Casimir bounds for a Heisenberg magnet on a graph of six sites and eight bonds

Site i has spin sᵢ and spin vector Sᵢ (ħ = 1). Enclose the lowest eigenvalue E₀ of
  (a) H = S₁·S₂ + 3S₁·S₃ + 3S₂·S₃ + S₂·S₄ + 2S₃·S₄ + S₃·S₅ + S₄·S₅ + 2S₄·S₆, with all spins 1/2
  (b) H = S₁·S₂ + S₁·S₃ + S₂·S₃ + S₂·S₄ + S₃·S₄ + S₃·S₅ + S₄·S₅ + S₄·S₆, with all spins 1/2
  (c) H = 3S₁·S₂ + 5S₁·S₃ + 3S₂·S₃ + 5S₂·S₄ + 3S₃·S₄ + 3S₃·S₅ + 3S₄·S₅ + 5S₄·S₆, with spin 1/2 on sites 1, 3, 5 and 6; 1 on sites 2 and 4

Bounds are rounded outwards (lower ones down, upper ones up). Percentages come from the rounded numbers as printed.

(a) Giving each term its own lowest eigenvalue, E₀ ≥ −21/2. Larger blocks can do better, and the addition of angular momenta solves some of them.

If the spins of two groups of sites add up to p ≥ q, the scalar product of their spin vectors is at least −q(p + 1). Allowing stars (a site with some of its neighbours), write H as the sum of the left sides in
  S₄·S₆ ≥ −(1/2)·(3/2) = −3/4
  (1/2)S₁·(S₂ + S₃) ≥ −(1/2)·(1/2)·2 = −1/2
  (1/2)S₂·(S₁ + S₃) ≥ −1/2
  (3/2)S₃·(S₁ + S₂) ≥ −(3/2)·(1/2)·2 = −3/2
  S₃·(S₁ + S₂ + S₄ + S₅) ≥ −(1/2)·3 = −3/2
  S₄·(S₂ + S₃ + S₅ + S₆) ≥ −3/2
The shared terms add up: 1 + 1 = 2 for S₄·S₆, S₃·S₄; 1/2 + 1/2 = 1 for S₁·S₂; 1/2 + 3/2 + 1 = 3 for S₁·S₃, S₂·S₃. So E₀ ≥ −25/4 = −6.25.

Over all pairs of a group with total spin S, Σ Sᵢ·Sⱼ = [S(S+1) − Σ sᵢ(sᵢ+1)]/2. Allowing fully connected groups, write H as the sum of the left sides in
  S₄·S₆ ≥ −3/4
  S₃·(S₁ + S₂) ≥ −(1/2)·2 = −1
  S₃·(S₁ + S₂ + S₄ + S₅) ≥ −3/2
  S₄·(S₂ + S₃ + S₅ + S₆) ≥ −3/2
  S₁·S₂ + S₁·S₃ + S₂·S₃ ≥ (3/4 − 3·(3/4))/2 = −3/4
Here 1 + 1 = 2 for S₄·S₆, S₃·S₄; 1 + 1 + 1 = 3 for S₁·S₃, S₂·S₃. So E₀ ≥ −11/2 = −5.5. Allowing bipartite blocks (two groups with every bond between them) gains nothing.

For an upper bound, take the state with
  S₁ + S₂ (spin 1) and S₃ coupled to spin 1/2 up, with scalar product −1 and ⟨S₁ᶻ⟩ = ⟨S₂ᶻ⟩ = 1/3, ⟨S₃ᶻ⟩ = −1/6
  the singlet S₄·S₆ = −3/4
  S₅ᶻ = 1/2
In a group of sites at its largest spin p, Sᵢ acts as sᵢ/p times the group's spin, and an inner bond gives sᵢsⱼ. The moments follow from a rule: if spins p and q are coupled to total spin S with Sᶻ = S, the first has the mean z component [S(S+1) + p(p+1) − q(q+1)]/(2S + 2). A bond between separate factors of the state gives ⟨Sᵢᶻ⟩⟨Sⱼᶻ⟩. This gives ⟨H⟩ = 1/4 + 3·(−1/2) + 3·(−1/2) + (−1/6)·(1/2) + 2·(−3/4) = −13/3 ≤ −4.3333.

Hence −5.5 ≤ E₀ ≤ −4.3333, a gap of 27% of the trial energy's depth below the spectrum's mean (at 0). Numerically (uncertified) E₀ ≈ −4.5461, so the lower bound has 82% of the slack.

(b) Term by term, E₀ ≥ −6.

Allowing stars, write H as the sum of the left sides in
  S₁·S₂ ≥ −3/4
  S₃·(S₁ + S₂ + S₄ + S₅) ≥ −3/2
  S₄·(S₂ + S₅ + S₆) ≥ −(1/2)·(5/2) = −5/4
So E₀ ≥ −7/2 = −3.5.

Allowing fully connected groups, write H as the sum of the left sides in
  S₄·(S₂ + S₆) ≥ −1
  S₁·S₂ + S₁·S₃ + S₂·S₃ ≥ −3/4
  S₃·S₄ + S₃·S₅ + S₄·S₅ ≥ −3/4
So E₀ ≥ −5/2 = −2.5. Allowing bipartite blocks gains nothing.

For an upper bound, take 3a − b, where a = (1,2)(3,5)(4,6), b = (1,6)(2,4)(3,5) are products of singlets (↑↓ − ↓↑)/√2. Between two of them, Sᵢ·Sⱼ is −3/4 or 3/4 times the overlap if their bonds link i to j in an odd or even number of steps, and otherwise 0. So
  ⟨a|H|a⟩ = (3/4)(−1 − 1 − 1) = −9/4
  ⟨a|b⟩ = −1/2, ⟨a|H|b⟩ = (−3/8)(−1 − 1 − 1 − 1) = 3/2
  ⟨b|H|b⟩ = (3/4)(−1 − 1) = −3/2
and ⟨H⟩ = [9·(−9/4) − 6·(3/2) − 3/2]/[9 − 6·(−1/2) + 1] = −123/52 ≤ −2.3653.

Hence −2.5 ≤ E₀ ≤ −2.3653, a gap of 5.7% of the trial energy's depth below the spectrum's mean (at 0). Numerically E₀ ≈ −2.3892, so the lower bound has 82% of the slack.

(c) Term by term, E₀ ≥ −33.

Allowing stars, write H as the sum of the left sides in
  S₁·S₂ ≥ −1
  2S₁·(S₂ + S₃) ≥ −2·(1/2)·(5/2) = −5/2
  3S₃·(S₁ + S₂ + S₄ + S₅) ≥ −3·(1/2)·4 = −6
  2S₄·(S₂ + S₆) ≥ −2·1·(5/2) = −5
  3S₄·(S₂ + S₅ + S₆) ≥ −3·1·3 = −9
Here 1 + 2 = 3 for S₁·S₂; 2 + 3 = 5 for S₁·S₃, S₂·S₄, S₄·S₆. So E₀ ≥ −47/2 = −23.5.

Allowing fully connected groups, write H as the sum of the left sides in
  3S₄·S₆ ≥ −3·(1/2)·2 = −3
  3S₁·(S₂ + S₃) ≥ −3·(1/2)·(5/2) = −15/4
  2S₃·(S₁ + S₅) ≥ −2·(1/2)·2 = −2
  2S₄·(S₂ + S₅ + S₆) ≥ −2·1·3 = −6
  S₅·(S₃ + S₄) ≥ −5/4
  3[S₂·S₃ + S₂·S₄ + S₃·S₄] ≥ 3(3/4 − 2·2 − 3/4)/2 = −6
Here 3 + 2 = 5 for S₄·S₆, S₁·S₃; 2 + 1 = 3 for S₃·S₅, S₄·S₅; 2 + 3 = 5 for S₂·S₄. So E₀ ≥ −22. Allowing bipartite blocks gains nothing.

For an upper bound, take the state with
  S₁ + S₄ (spin 3/2) and S₂ + S₆ (spin 3/2) coupled to spin 0, with scalar product −15/4
  the singlet S₃·S₅ = −3/4
This gives ⟨H⟩ = 3·(−5/6) + 5·(−5/3) + 3·(−3/4) + 5·(−5/6) = −69/4 = −17.25.

Hence −22 ≤ E₀ ≤ −17.25, a gap of 28% of the trial energy's depth below the spectrum's mean (at 0). Numerically E₀ ≈ −17.8203, so the lower bound has 88% of the slack.